Charge transfer with five strictly correlated electrons on 11 sites of a simple cubic lattice

A finite lattice model has five electrons, at most one per site. The sites are A (1,0,0), B (1,0,1), C (0,1,1), D (1,1,1), E (3,1,0), F (4,1,0), G (3,0,1), H (3,1,1), J (4,1,1), K (3,1,2), L (4,1,2). The Coulomb pair energy 36/r is rounded to w = 36, 25, 21, 18, 16, 15, 12, 11, 11, 10, 9, 9 at squared distances r² = 1, 2, 3, 4, 5, 6, 9, 10, 11, 14, 16, 17. For 0 ≤ x ≤ 0.8 the mean occupations are ρ = A 0.6, B 0.4, C x, D 0.3, E 0.6, F 0.9 − x, G 0.8 − x, H 0.4, J 0.5, K 0.1 + x, L 0.4. A plan is a mixture of configurations (lists of occupied sites) with these means, and V(x) is the least mean repulsion of any plan.

The pair energies are
   B  C  D  E  F  G  H  J  K  L
A 36 21 25 16 11 16 15 11 12 10
B    25 36 15 11 18 16 11 15 11
C       36 11  9 11 12  9 11  9
D          16 11 16 18 12 16 11
E             36 25 36 25 18 16
F                21 25 36 16 18
G                   36 25 25 21
H                      36 36 25
J                         25 36
K                            36

Lower bounds. For a potential u on the sites, let c be the least of repulsion minus summed u over the 462 configurations. Averaging over a plan gives V(x) ≥ c + Σ u_i ρ_i(x), a line of slope u_C + u_K − u_F − u_G. Each u below is optimal at the stated x, and a configuration that attains c is in brackets.
1. At x = 0, u = (21, 24, 0, 17, 53, 50, 46, 62, 52, 28, 21) has c = 170 − 172 = −2 (ACEGJ) and Σuρ = 202.9 − 68x, so V ≥ 200.9 − 68x.
2. At x = 0.8, u = (19, 25, 13, 30, 17, 0, 24, 45, 19, 35, 19) has c = 182 − 126 = 56 (ACDHL) and Σuρ = 98.4 + 24x, so V ≥ 154.4 + 24x.
3. Lines 1 and 2 cross at x ≈ 0.51, where u = (17, 23, 0, 14, 30, 16, 37, 53, 30, 41, 28) has c = 178 − 137 = 41 (ABFHL) and Σuρ = 137.1 − 12x, so V ≥ 178.1 − 12x.
4. Lines 1 and 3 cross at x ≈ 0.41, where u = (17, 23, 0, 14, 41, 28, 37, 49, 30, 27, 17) has c = 178 − 134 = 44 (ABFHL) and Σuρ = 147.1 − 38x, so V ≥ 191.1 − 38x.
5. Lines 2 and 3 cross at x ≈ 0.66, where u = (11, 17, 0, 17, 28, 11, 35, 56, 30, 46, 30) has c = 159 − 115 = 44 (ACEJK) and Σuρ = 127.2, so V ≥ 171.2.
6. Lines 1 and 4 cross at x ≈ 0.33, where u = (18, 23, 0, 14, 44, 44, 38, 50, 46, 27, 19) has c = 178 − 154 = 24 (ABFHL) and Σuρ = 173.9 − 55x, so V ≥ 197.9 − 55x.
7. Lines 3 and 5 cross at x ≈ 0.58, where u = (19, 25, 0, 17, 30, 13, 37, 56, 30, 44, 28) has c = 184 − 148 = 36 (ABEJK) and Σuρ = 138.8 − 6x, so V ≥ 174.8 − 6x.
8. Lines 1 and 6 cross at x ≈ 0.23, where u = (19, 23, 0, 15, 50, 49, 43, 59, 51, 28, 20) has c = 208 − 201 = 7 (ABFHJ) and Σuρ = 193.5 − 64x, so V ≥ 200.5 − 64x.
9. Lines 6 and 8 cross at x ≈ 0.29, where u = (19, 23, 0, 14, 48, 48, 42, 57, 50, 28, 20) has c = 208 − 197 = 11 (ABFHJ) and Σuρ = 189 − 62x, so V ≥ 200 − 62x.

Upper bounds. At both ends, and wherever the highest line changes, a plan attains it:
x = 0: 0.4 BEFGJ + 0.2 ADFHL + 0.2 AFGHL + 0.1 ADEGJ + 0.1 AEFGK costs 0.4·223 + 0.2·169 + 0.2·198 + 0.1·187 + 0.1·196 = 200.9.
Lines 1 and 8, x = 0.4/4 = 0.1: 0.3 ADFHL + 0.3 BEFGJ + 0.2 AEGJK + 0.1 ACFGH + 0.1 BEFGL costs 0.3·169 + 0.3·223 + 0.2·198 + 0.1·177 + 0.1·192 = 194.1.
Lines 8 and 9, x = 0.5/2 = 0.25: 0.3 ADFHL + 0.15 ACEGJ + 0.15 BEGJK + 0.1 ACFHJ + 0.1 BEFGK + 0.1 BEFGL + 0.05 AEGJK + 0.05 BEFJK costs 0.3·169 + 0.15·170 + 0.15·202 + 0.1·185 + 0.1·200 + 0.1·192 + 0.05·198 + 0.05·208 = 184.5.
Lines 9 and 6, x = 2.1/7 = 0.3: 0.3 ADFHL + 0.2 ACEGJ + 0.2 BEGJK + 0.1 ACFHL + 0.1 BEFGK + 0.1 BEFJK costs 0.3·169 + 0.2·170 + 0.2·202 + 0.1·155 + 0.1·200 + 0.1·208 = 181.4.
Lines 6 and 4, x = 6.8/17 = 0.4: 0.3 ADFHL + 0.2 ACEJK + 0.2 BEGJK + 0.1 ACFHL + 0.1 BCEGJ + 0.1 BEFGK costs 0.3·169 + 0.2·159 + 0.2·202 + 0.1·155 + 0.1·175 + 0.1·200 = 175.9.
Lines 4 and 3, x = 13/26 = 0.5: 0.3 ADFHL + 0.2 ACEJK + 0.2 BEGJK + 0.1 ACEGK + 0.1 BCEJK + 0.1 BCFHL costs 0.3·169 + 0.2·159 + 0.2·202 + 0.1·166 + 0.1·165 + 0.1·161 = 172.1.
Lines 3 and 7, x = 3.3/6 = 0.55: 0.3 ADFHL + 0.25 BCEJK + 0.15 ACEJK + 0.1 BEGJK + 0.05 ACEGK + 0.05 ACFHK + 0.05 ACGHL + 0.05 BEGKL costs 0.3·169 + 0.25·165 + 0.15·159 + 0.1·202 + 0.05·166 + 0.05·168 + 0.05·176 + 0.05·200 = 171.5.
Lines 7 and 5, x = 3.6/6 = 0.6: 0.3 BCEJK + 0.2 ACEJK + 0.2 ADFHL + 0.1 ACGHL + 0.1 ADFHK + 0.1 BEGKL costs 0.3·165 + 0.2·159 + 0.2·169 + 0.1·176 + 0.1·185 + 0.1·200 = 171.2.
Lines 5 and 2, x = 16.8/24 = 0.7: 0.4 BCEJK + 0.1 ACEJK + 0.1 ACGHL + 0.1 ACHKL + 0.1 ADEKL + 0.1 ADFHK + 0.1 ADFHL costs 0.4·165 + 0.1·159 + 0.1·176 + 0.1·187 + 0.1·176 + 0.1·185 + 0.1·169 = 171.2.
x = 0.8: 0.4 BCEJK + 0.2 ACHKL + 0.1 ACDHL + 0.1 ACEJK + 0.1 ADEKL + 0.1 ADFHK costs 0.4·165 + 0.2·187 + 0.1·182 + 0.1·159 + 0.1·176 + 0.1·185 = 173.6.
Mixing neighbouring plans attains it in between, so V is exact throughout. Its greatest sag below its end-to-end chord is 11.74, and relative to that the largest gap was 47% with 2 lines, 21% with 3, 11% with 4 or 5, 4.5% with 6 or 7 and 0.66% with 8.

At a kink two potentials are optimal, so their difference stops a combination of counts n from fluctuating:
x | slope | in every optimal plan
0.1 | −68 → −64 | n(CK) − n(AD) − 2n(EGH) = −4, and also n(BCDK) = 1
0.25 | −64 → −62 | 2n(EH) + n(DFGJ) = 4
0.3 | −62 → −55 | 4n(BCD) + 3n(AKL) − 3n(H) = 7, and also n(BCD) = 1
0.4 | −55 → −38 | 16n(FJ) + 3n(E) + 2n(L) + n(AGH) = 20, and also n(AG) = 1
0.5 | −38 → −12 | 14n(K) + 11n(L) + 4n(H) − 11n(E) − 12n(F) = 3, and also n(EF) = 1
0.55 | −12 → −6 | 3n(DHK) + 2n(AB) − 3n(F) = 5
0.6 | −6 → 0 | n(KL) − n(EFG) − 4n(AB) = −4, and also n(CDKL) = 2
0.7 | 0 → 24 | 24n(CD) + 19n(AB) = 43
For any bias b between −38 and −12, V(x) − bx is least at x = 0.5.